Ground state of 3 logarithmic charges on the interval (−1, 2) beside 3 fixed charges

3 classical unit charges move on the interval (−1, 2), with the pair energy −ln|x − x′|. Each also has the energy U(x) = −ln|x + 1| − 5 ln|x| − ln|x − 2|, from a charge 1 fixed at −1, a charge 5 fixed at 0 and a charge 1 fixed at 2. Find the lowest energy E₀, and how many charges lie on each side of 0.

Bounds, including the cost of any other n, are rounded outwards (lower ones down, upper ones up). Gaps come from the printed bounds.

With the order fixed, and the number n of charges left of 0, every term is convex, so the energy lies above its tangent plane and a stationary point is that sector's minimum. Following Stieltjes, let y = Π(x − x_i). The force on x_i from the other mobile charges is y″/(2y′), and must equal U′ = −1/(x + 1) − 5/x − 1/(x − 2). So (x³ − x² − 2x)y″ + (14x² − 12x − 20)y′ vanishes at all 3 zeros of y, and is a multiple of y. The leading power fixes the factor as 48x + λ, with λ still free.

Moving 48xy to the left leaves a tridiagonal eigenvalue problem for λ:
1 ↦ −48x
x ↦ −34x² − 12x − 20
x² ↦ −18x³ − 26x² − 44x
x³ ↦ −42x³ − 72x²
The leading minors of λ minus this matrix, by the three-term recursion, are
λ
λ² + 12λ − 960
λ³ + 38λ² − 2144λ − 24960
λ⁴ + 80λ³ − 1844λ² − 130560λ + 195840

The last has 4 real roots. Each gives a y with a different n, as isolating its zeros in interval arithmetic shows, so every sector is covered. Σx and E use the unrounded zeros.
λ | Σx | zeros | n | E, at least
−82.903 | −2.272 | −0.933, −0.782, −0.557 | 3 | 10.8649
−39.359 | 0.147 | −0.908, −0.695, 1.75 | 2 | 1.0677
1.471 | 2.415 | −0.857, 1.439, 1.833 | 1 | −3.637221
40.79 | 4.599 | 1.145, 1.582, 1.872 | 0 | −3.4031
Each sector attains its E, so −3.637221 ≤ E₀ ≤ −3.637220, with n = 1. Any other n costs at least 0.23 more. For n = 1, y ≈ x³ − 2.415x² − 0.1663x + 2.260.

Cluster bounds, for comparison. Averaging over all subsets of m charges, E is 6/(m(m − 1)) times the mean energy of a subset in the weaker field tU, with t = (m − 1)/2. The same equation gives a subset's minimum. The last column is the gap per pair, relative to the unit coupling.
m | t | best positions | minimum | factor | lower bound | gap
2 | 1/2 | 1.225, 1.842 | −1.42370 | 3 | −4.272 | 21%